The best order of 5 unequal ions in a quartic well

5 classical particles move on the x axis: 3 of kind A (charge q = 2, trap energy 0.5x⁴), 1 of kind B (charge q = 3, trap energy 0.75x⁴) and 1 of kind C (charge q = 6, trap energy 1.5x⁴). A pair at distance r adds qq′/r. Find the order in the ground state, and enclose its energy E₀.

Bounds, including the cost of other orders, are rounded outwards (lower ones down, upper ones up), and the closest rival's energy down and its slack up. Percentages come from the printed bounds.

In a fixed order each pair energy is convex in x′ − x, so it lies above its tangent at trial positions, a constant force qq′/r². The particles then decouple. With G the net force on one from the others, minimizing qx⁴/4 − Gx gives E ≥ E_trial − Σ [qx⁴/4 − Gx + ¾(G⁴/q)^(1/3)] for that whole order. Take ABAAC at −1.9, −1.14, −0.34, 0.39, 1.45. For each later particle, a row gives the distance, the pair energy and the force on that particle.
A₁ | 0.76, 7.8947, 10.388 | 1.56, 2.5641, 1.644 | 2.29, 1.7467, 0.763 | 3.35, 3.5821, 1.069
B₂ | 0.8, 7.5, 9.375 | 1.53, 3.9216, 2.563 | 2.59, 6.9498, 2.683
A₃ | 0.73, 5.4795, 7.506 | 1.79, 6.7039, 3.745
A₄ | 1.06, 11.3208, 10.68
particle | G | qx³ | slack
A₁ | −13.864 | −13.718 | 0.000491
B₂ | −4.233 | −4.445 | 0.00194
A₃ | −0.232 | −0.079 | 0.0127
A₄ | 0.152 | 0.119 | 0.000576
C₅ | 18.177 | 18.292 | 0.000174
The rows' pair energies sum to 15.7876 + 18.3714 + 12.1834 + 11.3208, and the trap adds 14.4318. The minimum for ABAAC is therefore in [72.079, 72.095].

trial for ABAAC | lower | upper | gap/E₀
equal spacing 0.8 from −1.9, matched to the equilibrium | 53 | 74 | 29%
equilibrium rounded to 0.1 | 71.0 | 72.3 | 1.8%
equilibrium rounded to 0.01 | 72.079 | 72.095 | 0.022%
equilibrium rounded to 0.001 | 72.09393 | 72.09426 | 0.00046%

The closest rival, BAAAC, taken at −1.762, −1.006, −0.321, 0.401, 1.453, has the unbalanced forces −0.0003, 0.004, −0.006, 0.004, −0.023, so it can't go below its energy less its slack, 72.1919 − 0.0001 = 72.1918. Certifying all 10 orders (up to reflection) at their equilibria, in interval arithmetic, took 0.02 s.
rank | order | spacings | E, at least
1 | ABAAC | 0.76, 0.80, 0.73, 1.06 | 72.09424
2 | BAAAC | 0.76, 0.68, 0.72, 1.05 | 72.1919
3 | AABAC | 0.66, 0.78, 0.85, 1.07 | 72.336
4 | AAABC | 0.66, 0.67, 0.83, 1.20 | 72.536
5 | ABACA | 0.78, 0.84, 1.14, 1.02 | 72.702
6 | ACAAB | 1.01, 1.12, 0.72, 0.78 | 72.749
7 | AABCA | 0.67, 0.81, 1.28, 1.02 | 73.048
8 | AAACB | 0.67, 0.70, 1.12, 1.15 | 73.44
9 | AACAB | 0.68, 1.05, 1.11, 0.79 | 73.80
10 | AACBA | 0.68, 1.06, 1.24, 0.79 | 73.85
The first equilibrium's energy is at most 72.09425. So 72.09424 ≤ E₀ ≤ 72.09425, and the ground state is ABAAC. Any inequivalent order costs at least 0.097 more, about 0.13% of E₀.